Laser alignment of dichlorodifluorosilane at 50 GW/cm²

Treat dichlorodifluorosilane (SMILES F[Si](F)(Cl)Cl) as a rigid rotor with polarizabilities 8.75, 7.06 and 6.37 Å³ along its principal axes of inertia a, b and c (B3LYP/def2-SVPD), in a linearly polarized, nonresonant laser. With no angular momentum about the polarization, a state is a function of the polarization's direction n = (x, y, z) in that frame. In GHz, with L = −i n×∇ on the unit sphere, rounded rotational constants, a coupling of 0.3163 per Å³·GW/cm² and an isotropic shift dropped,

H = 2.91 L_x² + 1.93 L_y² + 1.64 L_z² − 37.6x² − 10.9y².

Ignoring nuclear spin, bound the ground level E, the distance δ to the lowest level that is odd under n → −n, and the alignment ⟨x²⟩. All claims are about this model, not about experiment.

Bounds, including derived ones, are rounded outwards (lower ones down, upper ones up). Percentages come from the printed numbers.

Write X = x², Y = y² and Z = z², so that X + Y + Z = 1. Since ‖(iL_x − w·yz)ψ‖² ≥ 0, L_x² ≥ w(Z − Y) − w²YZ for any real w, and cyclically for the other axes. The choices w = (−0.5, 3.79, −3.45) give

2.91 L_x² ≥ −1.455(Z − Y) − 0.7275YZ,
1.93 L_y² ≥ 7.3147(X − Z) − 27.722713ZX,
1.64 L_z² ≥ −5.658(Y − X) − 19.5201XY,

so H ≥ U ≈ −24.627X − 15.103Y − 8.77Z − 0.728YZ − 27.723ZX − 19.52XY. A quadratic on a triangle is lowest at a corner, or at a stationary point of an edge or of the inside. The corners give −24.627, −15.103 and −8.770, and the stationary points −25.897 at (0.786, 0, 0.214) and −25.907 at (0.744, 0.256, 0). Hence E ≥ −25.91, where the potential alone gives −37.6.

The table shows what each square is worth, with the other w's optimized again. If the w's add to zero, U is the local energy of the exponential of a quadratic form, as in Barta's method. Slack is the distance to the best upper bound below, −24.48201802, relative to the zero-point energy 13.1.

choice | bound | slack
all three free | −25.91 | 11%
sum zero: (−0.396, 3.8, −3.404) | −25.91 | 11%
without 2.91 L_x² | −25.94 | 11%
without 1.93 L_y² | −30.48 | 46%
without 1.64 L_z² | −29.08 | 35%

Here the third free parameter gains almost nothing over Barta's form.

From above, |x|³ has ⟨x²⟩ = 7/9 and energy 3.57·9/5 − 37.6·7/9 − 10.9/9, so E ≤ −24.02, too high by 3.5% of the zero-point energy. To converge, keep the spherical harmonics of one parity up to degree J (Ritz's upper bound), and among the rest replace the potential by −37.6. That lowers H and leaves only degree J + 2 coupled, while higher degrees lie above 1.64(J + 4)(J + 5) − 37.6.

J (even, odd) | E | odd level | δ | time
0, 1 | [−33, −16] | [−27.5, −21.1] | [−12, 12] | 9 ms
2, 3 | [−25.0, −23.7] | [−24.38, −24.17] | [−0.7, 0.9] | 10 ms
4, 5 | [−24.487, −24.465] | [−24.3177, −24.3156] | [0.147, 0.172] | 10 ms
6, 7 | [−24.48204, −24.48190] | [−24.3173282, −24.3173205] | [0.16457, 0.16472] | 30 ms
8, 9 | [−24.48201835, −24.48201802] | [−24.317327406, −24.317327391] | [0.164690, 0.164691] | 40 ms

This passes the three squares at J = 2. Without the laser δ would be 3.57, so it is now 0.046 of that. E is concave in the coefficient 37.6 of −x², with slope −⟨x²⟩. It is at least −24.18184 at 37.2 and −24.78298 at 38, and at most −24.48201 midway. So (−24.18184 + 24.48201)/0.4 ≤ ⟨x²⟩ ≤ (−24.48201 + 24.78298)/0.4, and the a axis of dichlorodifluorosilane has 0.7504 ≤ ⟨x²⟩ ≤ 0.7525. The last Ritz state has means (0.751, 0.131, 0.118) for (X, Y, Z), uncertified.

Gaps and ratios use the printed bounds unless stated. Intermediate decimals and uncertified values are each rounded from full precision.